Two-electron density-matrix bounds for ClAlN, (5e, 5o)

The model geometry is linear, with these bond lengths in Å: Al–N 1.74; Al–Cl 2.08. H is the Coulomb Hamiltonian of 5 electrons in the 5 natural orbitals of a ²B₁ CASSCF/cc-pVDZ solution, with 16 inner orbitals (10 a₁, 3 b₁, 3 b₂) kept full. This finite model is defined by its integrals in double precision, and its lower bounds say nothing about the continuum.

Orbitals (C2v labels; main atomic weights):
1 (a₁): σ on N; N 2s 68%, N 2p 28%
2 (b₂): π(Al–N); N 2p 73%, Al 3p 24%
3 (b₁): π(Al–N); N 2p 84%, Al 3p 14%
4 (b₂): π*(Al–N); Al 3p 59%, N 2p 26%, non-valence 13%
5 (b₁): π*(Al–N); Al 3p 59%, N 2p 15%, non-valence 24%

The determinant Φ with occupations |22100⟩ and unpaired spins up lies at −755.8114 hartree. E is H's lowest doublet eigenvalue, in millihartree (mEh) from there, and −E will be called the correlation energy. How closely does each positivity condition bound E, and what does it forbid?

Energy bounds are rounded outwards (lower ones down, upper ones up). The gaps and percentages that follow come from the printed numbers, and are rounded down where marked ≥.

⟨H⟩ is linear in the one- and two-electron density matrices (the moments), so its minimum under conditions that every state obeys is a lower bound, here certified in interval arithmetic. The minimizing moments are called the optimum. With annihilators a, occupations n = a†a and their total N, ⟨B†B⟩ ≥ 0 for any linear combination B of monomials aa (D), a†a† (Q) or a†a (G). For aaa (T1) or a†aa (T2), the three-electron terms cancel in ⟨B†B + BB†⟩ ≥ 0. With S_z = S = 1/2, the sum rules are ⟨X(N↑ − 3)⟩ = ⟨X(N↓ − 2)⟩ = ⟨XS₊⟩ = 0 for X = 1 or a†a. They fix 3 ↑↑, 6 ↑↓ and 1 ↓↓ electron pairs, and 1, 6 and 3 hole pairs. The 153 distinct moments fill blocks of these sizes.
operators | A₁ | A₂ | B₁ | B₂
D, Q, ΔS_z = 0 | 9 | 8 | 4 | 4
D, Q, ΔS_z = ±1 | 2 | 4 | 2 | 2
G, ΔS_z = 0 | 18 | 16 | 8 | 8
G, ΔS_z = ±1 | 9 | 8 | 4 | 4
T1, ΔS_z = ±1/2 | 10 | 12 | 14 | 14
T1, ΔS_z = ±3/2 | 2 | 4 | 2 | 2
T2, ΔS_z = ±1/2 | 35 | 36 | 52 | 52
T2, ΔS_z = ±3/2 | 10 | 12 | 14 | 14

H couples Φ by V = 135 mEh to a function with occupations |20120⟩ that lies Δ = 747 above it, so those two alone reach about Δ/2 − √(V² + Δ²/4) = −24. Full CI (20 ²B₁ functions) gives a state Ψ with the leading weights |22100⟩ 0.956, |20120⟩ 0.022, |21011⟩ 0.014, |02201⟩ 0.0029, |21110⟩ 0.0028, |02102⟩ 0.0011 and occupations 1.990, 1.938, 0.989, 0.063, 0.020. Ψ proves E ≤ −44.4001 and is numerically exact, so a lower bound's gap to that is its own slack. Among cheaper upper bounds, CISD (12 functions) gives −43.63 and CISDT (18 functions) gives −44.245, with excitations counted by orbital occupations.

In the ladder, Pauli caps each spin orbital at one electron. An eigenvalue is the least value of a condition's mean square over B with coefficients of norm 1, and the last column has those below −10⁻⁵ of the next two conditions, at each optimum.
conditions | E ≥ | gap | gap over −E | seconds | eigenvalues
D | −613 | 568.5999 | 1281% | 0.03 | Q −0.97, G −2.1
D+Pauli | −439 | 394.5999 | 889% | 0.03 | Q −0.78, G −1.6
DQ | −114.5 | 70.0999 | 158% | 0.04 | G −0.19, T1 −0.10
DG | −56.91 | 12.5099 | 28% | 0.06 | Q −0.027, T1 −0.022
DQG | −47.15 | 2.7499 | 6.2% | 0.08 | T1 −0.0056, T2 −0.010
DQG+T1 | −45.225 | 0.8249 | 1.9% | 0.1 | T2 −0.0014
DQG+T2 | −44.4105 | 0.0104 | 0.023% | 0.4 | T1 −0.00002
DQG+T1+T2 | −44.4093 | 0.0092 | 0.021% | 0.6 | –

D alone lets orbital 1 [σ on N] hold 2.50 electrons, and Pauli closes 31% of the D gap.

The D+Pauli optimum violates Q, for example on orbitals 1 [σ on N] and 2 [π(Al–N)]. Take B₁ = a†₁↑a†₁↓ and B₂ = a†₂↑a†₂↓.
rounded mean of | Ψ | D+Pauli
B₁†B₁ = (1−n₁↑)(1−n₁↓) = 1 − n₁↑ − n₁↓ + n₁↑n₁↓ | 0.005 | 0.639
B₂†B₂ = (1−n₂↑)(1−n₂↓) = 1 − n₂↑ − n₂↓ + n₂↑n₂↓ | 0.022 | 0.521
B₁†B₂ = a₁↓a₁↑a†₂↑a†₂↓ = a†₂↑a†₂↓a₁↓a₁↑ | 0.005 | −1.270
In the last column the cross term's size exceeds the Cauchy–Schwarz limit √(0.639×0.521) = 0.577. For B = B₁ + B₂, ⟨B†B⟩ = 0.639 + 0.521 − 2×1.270 = −1.380, against 0.037 in Ψ. In all, Q closes 82% of the D+Pauli gap. Imposing this 2×2 block alone gives E ≥ −405, or 10% of the gain from Q. All of Q on these 2 orbitals gives E ≥ −393, or 14% of that gain.

The DQ optimum violates G, for example on orbital 1 [σ on N]. For B = a†₁↑a₁↓, B†B = (1−n₁↑)n₁↓ = n₁↓ − n₁↑n₁↓ has the rounded mean 0.000 in Ψ, but −0.027 in that optimum. In all, G closes 96% of the DQ gap. Imposing this inequality alone gives E ≥ −112.8, or 2.5% of the gain from G.

The DG optimum violates Q, for example on orbitals 2, 3 [π(Al–N)] and 4, 5 [π*(Al–N)]. Take B₁ = a†₄↑a†₅↑ and B₂ = a†₂↑a†₃↑.
rounded mean of | Ψ | DG
B₁†B₁ = (1−n₄↑)(1−n₅↑) = 1 − n₄↑ − n₅↑ + n₄↑n₅↑ | 0.957 | 0.950
B₂†B₂ = (1−n₂↑)(1−n₃↑) = 1 − n₂↑ − n₃↑ + n₂↑n₃↑ | 0.006 | −0.001
B₁†B₂ = a₅↑a₄↑a†₂↑a†₃↑ = a†₂↑a†₃↑a₅↑a₄↑ | 0.071 | 0.077
The last column's −0.001 for B₂ is already impossible, and the cross term makes it worse. For B = B₁ − 8B₂, ⟨B†B⟩ = 0.950 − 64×0.001 − 16×0.077 = −0.346, against 0.205 in Ψ. In all, Q closes 78% of the DG gap. Imposing this 2×2 block alone gives E ≥ −55.94, or 9.9% of the gain from Q. All of Q on these 4 orbitals gives E ≥ −55.28, or 17% of that gain.

The DQG optimum violates T1, for example on orbitals 1 [σ on N], 3 [π(Al–N)] and 5 [π*(Al–N)]. Take B₁ = a₃↑a₁↓a₁↑ and B₂ = a₅↑a₃↓a₃↑ (braces are anticommutators).
rounded mean of | Ψ | DQG
{B₁†, B₁} = n₁↑n₁↓n₃↑ + (1−n₁↑)(1−n₁↓)(1−n₃↑) = 1 − n₁↑ − n₁↓ − n₃↑ + n₁↑n₁↓ + n₁↑n₃↑ + n₁↓n₃↑ | 0.9790 | 0.9808
{B₂†, B₂} = n₃↑n₃↓n₅↑ + (1−n₃↑)(1−n₃↓)(1−n₅↑) | 0.0034 | −0.0002
{B₁†, B₂} = [n₃↑ + (1−n₃↑)]a†₁↑a†₁↓a₅↑a₃↓ = a†₁↑a†₁↓a₅↑a₃↓ | 0.0534 | 0.0521
The last column's −0.0002 for B₂ is already impossible, and the cross term makes it worse. For B = B₁ − 12B₂, ⟨B†B + BB†⟩ = 0.9808 − 144×0.0002 − 24×0.0521 = −0.2984, against 0.1870 in Ψ. In all, T1 closes 70% of the DQG gap. Imposing this 2×2 block alone gives E ≥ −46.99, or 8.3% of the gain from T1. All of T1 on these 3 orbitals gives E ≥ −46.74, or 21% of that gain.

The DQG optimum violates T2, for example on orbitals 2, 3 [π(Al–N)] and 4, 5 [π*(Al–N)]. Take B₁ = a†₃↑a₄↓a₄↑ and B₂ = a†₅↑a₄↓a₂↑.
rounded mean of | Ψ | DQG
{B₁†, B₁} = (1−n₃↑)n₄↑n₄↓ + n₃↑(1−n₄↑)(1−n₄↓) = n₃↑ − n₃↑n₄↑ − n₃↑n₄↓ + n₄↑n₄↓ | 0.960 | 0.959
{B₂†, B₂} = n₂↑n₄↓(1−n₅↑) + (1−n₂↑)(1−n₄↓)n₅↑ | 0.007 | 0.001
{B₁†, B₂} = −[n₄↓ + (1−n₄↓)]a†₄↑a†₅↑a₃↑a₂↑ = −a†₄↑a†₅↑a₃↑a₂↑ | −0.071 | −0.068
In the last column the cross term's size exceeds the Cauchy–Schwarz limit √(0.959×0.001) = 0.031. For B = B₁ + 10B₂, ⟨B†B + BB†⟩ = 0.959 + 100×0.001 − 20×0.068 = −0.301, against 0.240 in Ψ. In all, T2 closes 99.6% of the DQG gap. Imposing this 2×2 block alone gives E ≥ −46.94, or 7.7% of the gain from T2. All of T2 on these 4 orbitals gives E ≥ −45.104, or 75% of that gain.

The DQG+T1 optimum violates T2, for example on orbitals 2, 3 [π(Al–N)] and 4, 5 [π*(Al–N)]. Take B₁ = a†₄↓a₃↑a₂↑, B₂ = a†₂↓a₅↑a₄↑ and B₃ = a†₄↓a₅↑a₄↑, with {B₁†, B₂} = 0.
rounded mean of | Ψ | DQG+T1
{B₁†, B₁} = n₂↑n₃↑(1−n₄↓) + (1−n₂↑)(1−n₃↑)n₄↓ = n₄↓ + n₂↑n₃↑ − n₂↑n₄↓ − n₃↑n₄↓ | 0.9602 | 0.9590
{B₂†, B₂} = (1−n₂↓)n₄↑n₅↑ + n₂↓(1−n₄↑)(1−n₅↑) | 0.9563 | 0.9027
{B₃†, B₃} = n₄↑(1−n₄↓)n₅↑ + (1−n₄↑)n₄↓(1−n₅↑) | 0.0059 | 0.0055
{B₁†, B₃} = [(1−n₄↓) + n₄↓]a†₂↑a†₃↑a₅↑a₄↑ = a†₂↑a†₃↑a₅↑a₄↑ | 0.0706 | 0.0731
{B₂†, B₃} = −[n₄↑n₅↑ − (1−n₄↑)(1−n₅↑)]a†₄↓a₂↓ = (1 − n₄↑ − n₅↑)a†₄↓a₂↓ | 0.0248 | 0.0261
For B = 2B₁ + B₂ − 23B₃, the last column gives ⟨B†B + BB†⟩ = 4×0.9590 + 0.9027 + 529×0.0055 − 92×0.0731 − 46×0.0261 = −0.2776, against 0.2822 in Ψ. In all, T2 closes 99% of the DQG+T1 gap. Imposing this 3×3 block alone gives E ≥ −45.162, or 7.7% of the gain from T2. All of T2 on these 4 orbitals gives E ≥ −44.826, or 49% of that gain.

The optima's moments, here and above, are uncertified. In this selection, n with no arrow counts both spins, and S is an orbital's spin.
rounded mean of | Ψ | DQG+T1+T2 | DQG+T1 | DQG | DQ
n₁ | 1.990 | 1.990 | 1.989 | 1.984 | 1.890
n₂ | 1.938 | 1.936 | 1.882 | 1.773 | 1.517
n₃ | 0.989 | 0.991 | 1.042 | 1.152 | 1.385
n₄ | 0.063 | 0.063 | 0.063 | 0.062 | 0.110
n₅ | 0.020 | 0.020 | 0.023 | 0.028 | 0.098
a†₄↑a†₄↓a₂↓a₂↑ | −0.145 | −0.145 | −0.139 | −0.128 | −0.175
a†₅↑a†₅↓a₁↓a₁↑ | −0.033 | −0.033 | −0.036 | −0.040 | −0.073
a†₄↑a†₄↓a₁↓a₁↑ | −0.029 | −0.029 | −0.032 | −0.040 | −0.076
S₂·S₄ | −0.009 | −0.009 | −0.009 | −0.006 | 0.003

So −44.4093 ≤ E ≤ −44.4001. CISD provably holds at least 43.63/47.15 ≥ 92.5% of the correlation energy by DQG, and 43.63/44.4093 ≥ 98.2% by DQG+T1+T2.